Energy bounds for the spin-½ XXZ chain with bonds from the substitution A → AB, B → AAA

An infinite chain has spins Sₙ of length ½ (ħ = 1). A bond of type A adds SˣₙSˣₙ₊₁ + SʸₙSʸₙ₊₁ + 2 SᶻₙSᶻₙ₊₁ to H, and one of type B adds 0.75 (SˣₙSˣₙ₊₁ + SʸₙSʸₙ₊₁) + 1.5 SᶻₙSᶻₙ₊₁. The letters are those of the infinite word that A → AB, B → AAA generates. Bound the ground-state energy per site, e.

Bounds are rounded outwards (lower ones down, upper ones up). Gaps come from the printed bounds.

The word begins ABAAAABABABABAAAABAAAABA. The letter counts transform by [[1, 3], [1, 0]], with leading eigenvalue (1 + √13)/2, so A and B have frequencies (5 − √13)/2 and (−3 + √13)/2. Counting longer words in the substituted ones gives theirs likewise. Share each term equally among the windows of three spins that hold it. H is the sum of the windows' operators, so e is at least the mean of their lowest levels.

bonds | frequency | operator | lowest level
AA | 4 − √13 | 0.5 (Sˣ₁Sˣ₂ + Sʸ₁Sʸ₂) + Sᶻ₁Sᶻ₂ + 0.5 (Sˣ₂Sˣ₃ + Sʸ₂Sʸ₃) + Sᶻ₂Sᶻ₃ | −(1 + √3)/4 ≈ −0.6830
AB | (−3 + √13)/2 | 0.5 (Sˣ₁Sˣ₂ + Sʸ₁Sʸ₂) + Sᶻ₁Sᶻ₂ + 0.375 (Sˣ₂Sˣ₃ + Sʸ₂Sʸ₃) + 0.75 Sᶻ₂Sᶻ₃ | −(7 + 3√17)/32 ≈ −0.6053
BA | (−3 + √13)/2 | 0.375 (Sˣ₁Sˣ₂ + Sʸ₁Sʸ₂) + 0.75 Sᶻ₁Sᶻ₂ + 0.5 (Sˣ₂Sˣ₃ + Sʸ₂Sʸ₃) + Sᶻ₂Sᶻ₃ | −(7 + 3√17)/32 ≈ −0.6053

So e ≥ −0.6360.

From above, cut the chain into blocks in symmetrized ground states, so that cut bonds average to zero. For example, open blocks have ground energies −1.000 for A, −0.750 for B, −2.186 for AAA, −1.964 for AAB, −2.103 for ABA and −1.750 for BAB. Optimized cuts give e ≤ −0.471 for blocks of up to 2 spins, −0.516 for 4, −0.535 for 6, −0.543 for 8, −0.553 for 10, −0.556 for 12 and −0.559 for 14. With up to six, the main blocks are ABABA (24% of the spins), AAAA (16%) and BAAAA (12%). After 8 substitutions A and B become blocks of 725 and 942 spins that tile the chain with the frequencies of A and B. On them, matrix-product states of bond dimension 16 have energies of at most −417.20 and −541.24, so the mean energy over the mean length gives e ≤ −0.575.

In the optimized lower bounds below, each window may pass to the next any operator on their common spins, which can beat the shares printed above. A gap is the distance to −0.575, as a fraction of |e| ≈ 0.575.

spins | words | equal shares | gap | optimized | gap | time
3 | 3 | −0.6360 | 11% | −0.6360 | 11% | 0.1 s
4 | 5 | −0.676 | 18% | −0.636 | 11% | 0.3 s
5 | 7 | −0.616 | 7.1% | −0.600 | 4.3% | 0.7 s
6 | 9 | −0.631 | 9.7% | −0.597 | 3.8% | 2 s
7 | 11 | −0.606 | 5.4% | −0.587 | 2.1% | 20 s

Hence −0.587 ≤ e ≤ −0.575. The lower bound comes from the optimized windows of seven spins in this table, by a separate certificate that is not printed.